Stability against breakup of d d d̄ μ⁻

Four point charges move in continuous three-dimensional space, with H = Σ pᵢ²/2mᵢ + Σᵢ<ⱼ qᵢqⱼ/rᵢⱼ and ħ = 1. Particles 1 to 4 are d, d, d̄, μ⁻, with charges +1, +1, −1, −1 and masses 17.75, 17.75, 17.75, 1 in muon masses, so that energies are in muonic hartree. Only Coulomb forces act, and nothing decays. E is the bottom of the spectrum, at zero total momentum, with identical particles symmetric in space. Labels such as 13 name groups of particles. Is there a bound state, and by how much?

All bounds are rounded outwards (lower ones down, upper ones up), with T and the required −V rounded up. Percentages come from the printed numbers and, except the first trial function's, are rounded down.

By the HVZ theorem the continuum starts at the lowest breakup into two fragments. A trial energy proves binding only against lower bounds on those. A fragment with no attraction counts as 0, and a pair with attraction −g/r and ν = 1/mᵢ + 1/mⱼ has −g²/(2ν). Triples are bounded below by a verified local energy (Barta) or by their pairs. Upper bounds come from Gaussians or from their own breakups. Rounded outwards:
13 (d d̄), 23: g = 1, ν = 1/17.75 + 1/17.75, energy −4.4375
14 (d μ⁻), 24: g = 1, ν = 1/17.75 + 1, energy [−0.4734, −0.4733]
123 (d d d̄): [−4.6810, −4.6505], at least 4.8% below its pair 13
124 (d d μ⁻): [−0.5324, −0.5311], at least 12% below its pair 14
134 (d d̄ μ⁻), 234: [−4.4447, −4.4375], not shown to be below its pair 13

The breakups, up to symmetry, are:
fragments | their charges | energy
13 + 24 | 0, 0 | [−4.9109, −4.9108]
123 + 4 | +1, −1 | [−4.6810, −4.6505]
134 + 2 | −1, +1 | [−4.4447, −4.4375]
124 + 3 | +1, −1 | [−0.5324, −0.5311]
12 + 34 | +2, −2 | 0
The lowest is 13 + 24.

A first trial function is exp(−Σ aᵢⱼrᵢⱼ²), with a₁₃ = a₂₃ = 9.3, a₁₄ = a₂₄ = 0.13 and the rest zero. Its kinetic energy is (3/2)Σaν ≈ (3/2)(2 × 9.3 × 0.1127 + 2 × 0.13 × 1.056) ≈ 3.56. Each ⟨1/r⟩ is √(8/(πΩ)), where Ω is the pair's resistance in a network of conductances aᵢⱼ: Ω₁₂ = 0.2121, Ω₁₃ = Ω₂₃ = 0.1068, Ω₁₄ = Ω₂₄ = 3.899, Ω₃₄ = 3.900. The potential energy is 3.465 − 2 × 4.883 − 2 × 0.8082 + 0.8080 ≈ −7.11. The total, about −3.55, is 28% short of −4.9109.

Sums of such Gaussians, symmetrized and with every aᵢⱼ locally optimized as a random search adds terms, under a growing cap on their widths, give in ball arithmetic the upper bounds U. Margins are relative, and rounded down.
Gaussians | U | margin below −4.9109 | seconds
1 | −4.29 | −12.7% | 0.02
3 | −4.91 | −0.0184% | 0.07
8 | −5.07 | 3.23% | 0.3
20 | −5.1183 | 4.22% | 1
60 | −5.1281 | 4.42% | 2.7
200 | −5.1287 | 4.43% | 13

U first passes −4.9109 with eight Gaussians. The system is bound, by at least 0.217. A separate splitting of H into triples gives E ≥ −5.580, so the binding energy is at most 0.670.

In the last trial state (⟨1/r⟩ is rounded so as to raise the energy, and ⟨r⟩ is uncertified):
pairs | qᵢqⱼ | ⟨1/r⟩ | ⟨r⟩ | ⟨r⟩ of the pair alone
12 | +1 | 2.7839 | 0.477 | –
13, 23 | −1 | 6.0461 | 0.307 | 0.169
14, 24 | −1 | 0.91965 | 1.60 | 1.58
34 | +1 | 0.89038 | 1.61 | –
Its potential energy is thus V ≤ −10.257, and its kinetic energy is found to be T ≤ 21.197/m₁ + 21.197/m₂ + 40.589/m₃ + 0.45372/m₄. For other masses the same state, best dilated, gives E ≤ −V²/(4T). That proves binding if it's below each breakup whose fragments don't have opposite charges, since a 1/r tail binds any that do. For example:
change | T | E ≤ | those breakups ≥ | verdict
m₁ × 0.8 | 5.4274 | −4.846 | −4.905 (14 + 23) | undecided
m₁ × 1.25 | 4.8900 | −5.378 | −5.404 (13 + 24) | undecided
m₃ × 0.8 | 5.7005 | −4.613 | −4.418 (13 + 24) | bound
m₃ × 1.25 | 4.6715 | −5.630 | −5.404 (13 + 24) | bound
m₄ × 0.8 | 5.2423 | −5.017 | −4.821 (13 + 24) | bound
m₄ × 1.25 | 5.0381 | −5.220 | −5.022 (13 + 24) | bound
m₁ and m₂ × 0.8 | 5.7260 | −4.593 | −4.412 (13 + 24) | bound
m₁ and m₂ × 1.25 | 4.6512 | −5.654 | −5.409 (13 + 24) | bound
At the original masses it's enough that −V ≥ 10.038 > √(4 × 5.1289 × 4.9109). The repulsions add up to at most 3.675 and can only raise thresholds, so they could all be 5.9% stronger.

Suppose that only one level of the trial state's symmetry lay below ρ = −4.9109, which isn't proved. With the state's variance of 0.495 and ρ − U ≥ 0.217, Temple's inequality would give E ≥ −5.128717 − 0.495/0.217 ≥ −7.41, no better than −5.580. A further calculation, which weights the residual by the inverse kinetic energy (Lehmann and Goerisch), would give −5.129563. Without the hypothesis, this shows only that some level lies between that value and ρ.